Be³⁺ in a spherical cavity with a screening cloud: Temple and Lehmann bounds

In atomic units, H = −½∇² − 4/r + 4.5 − 1.5r² acts in the 3D continuum region r < 1, with ψ = 0 at r = 1. The terms after the first two are the potential of a uniform cloud of charge −3 that fills the ball. Enclose E, the lowest level with ℓ = 2. Levels are counted within that sector.

Bounds, including intermediate ones, are rounded outwards (lower ones down, upper ones up). Gaps and percentages come from the printed numbers.

If E < ρ ≤ E₂, the second level, then (H − E)(H − ρ) ≥ 0. That gives Temple's E ≥ ⟨H⟩ − variance/(ρ − ⟨H⟩) whenever ⟨H⟩ < ρ. The terms 4.5 − 1.5r² are at least 3. Removing the wall at r = 1 lowers every level, to the Coulomb level n = 2 + 2 = 4, so E₂ ≥ −4²/(2·4²) + 3 = 2.500. A share 0.15 of the kinetic energy holds −4/r above its level n = 3, −(8/9)/0.15. The other 0.85 sees the empty cavity, whose second level exceeds 41.35, so E₂ ≥ 0.85·41.35 − (8/9)/0.15 + 3 ≥ 32.22. The tangent 4/r ≤ (9/8)/r² + 32/9 turns the empty cavity's Bessel order 5/2 into 2. That function's second positive zero exceeds 8.417, so E₂ ≥ 8.417²/2 − 32/9 + 3 ≥ 34.86. Rounding down, take ρ = 34.

Put r = x and write the radial function as r² f(x). On 0 < x < 1,
  Hf = [−x f″ − 6f′ − (8 − 9x + 3x³)f]/(2x).
The measure is x⁶ dx, and f needs f(1) = 0. The first three basis functions are
  f₁ = 1 − x,  Hf₁ = −1/x + 17/2 − (9/2)x − (3/2)x² + (3/2)x³
  f₂ = x − x²,  Hf₂ = −3/x + 3 + (17/2)x − (9/2)x² − (3/2)x³ + (3/2)x⁴
  f₃ = x² − x³,  Hf₃ = −7 + 8x + (17/2)x² − (9/2)x³ − (3/2)x⁴ + (3/2)x⁵
i, j | ⟨fᵢ, fⱼ⟩ | ⟨fᵢ, Hfⱼ⟩ | ⟨Hfᵢ, Hfⱼ⟩
1, 1 | 1/252 | 577/9240 | 123723/80080
1, 2 | 1/360 | 2657/55440 | 147995/96096
2, 2 | 1/495 | 3593/90090 | 15152/9009
1, 3 | 1/495 | 1951/51480 | 552689/360360
2, 3 | 1/660 | 4021/120120 | 391781/221760
3, 3 | 1/858 | 5297/180180 | 47167007/24504480

Alone, f₁ has ⟨H⟩ = 1731/110 ≈ 15.736 and variance 141.70. Subtracting 141.70/18.264 ≈ 7.758 gives E ≥ 7.97.
The 2×2 secular equation 12012ε² − 725724ε + 7736291 = 0 has roots 13.823 and 46.595 (rounded up), so E ≤ 13.823. Lehmann's vector, which maximizes the Temple bound, is near
  f = 13f₁ − 10f₂ = 13 − 23x + 10x²,
  Hf = 17/x + 161/2 − (287/2)x + (51/2)x² + (69/2)x³ − 15x⁴,
with ⟨H⟩ = 249959/18070 ≈ 13.83282 and variance 0.5775. Subtracting 0.5775/20.17 ≈ 0.02863 gives E ≥ 13.8041.
The 3×3 secular equation ε³ − 149.7088ε² + 5548.558ε − 50729.47 ≈ 0 has roots 13.822, 37.188 and 98.700 (rounded up), so E ≤ 13.822. Lehmann's vector is near
  f = 20f₁ − 19f₂ + 3f₃ = 20 − 39x + 22x² − 3x³,
  Hf = 37/x + 92 − (455/2)x + 81x² + 45x³ − 33x⁴ + (9/2)x⁵,
with ⟨H⟩ = 355729/25736 ≈ 13.8222 and variance 0.2972. Subtracting 0.2972/20.18 ≈ 0.0147 gives E ≥ 13.8075.

More polynomials close the gap, which is given relative to Δ = E₂ − E ≈ 23.2:
functions | Ritz upper | Temple with Ritz's vector | Lehmann lower | gap/Δ | seconds
1 | 15.8 | 7.9 | 7.9 | 0.34 | 0.001
2 | 13.823 | 13.758 | 13.805 | 7.8e-4 | 0.002
3 | 13.822 | 13.791 | 13.808 | 6.0e-4 | 0.003
4 | 13.818464 | 13.818199 | 13.818382 | 3.5e-6 | 0.004
6 | 13.818455481 | 13.818455444 | 13.818455467 | 6.0e-10 | 0.007

The lower bound that each floor gives, with three functions (the last is min Hψ/ψ for a polynomial with one node):
floor | ρ | Lehmann
free atom | 2.5 | no bound
shared kinetic energy | 32.22 | 13.8068
inverse-square tangent | 34.86 | 13.8089
local energy | 37 | 13.8102
At ρ = 34, raising the lower bound from 13.808 to 13.818455467 closes 75% of the 3-function gap.

Local-energy bounds on the same level with ∂ψ/∂r = −σψ at r = 1:
σ | lower | upper
0 | 4.026 | 4.027
1 | 5.812 | 5.813
10 | 11.328 | 11.329
∞ (ψ = 0) | 13.818 | 13.819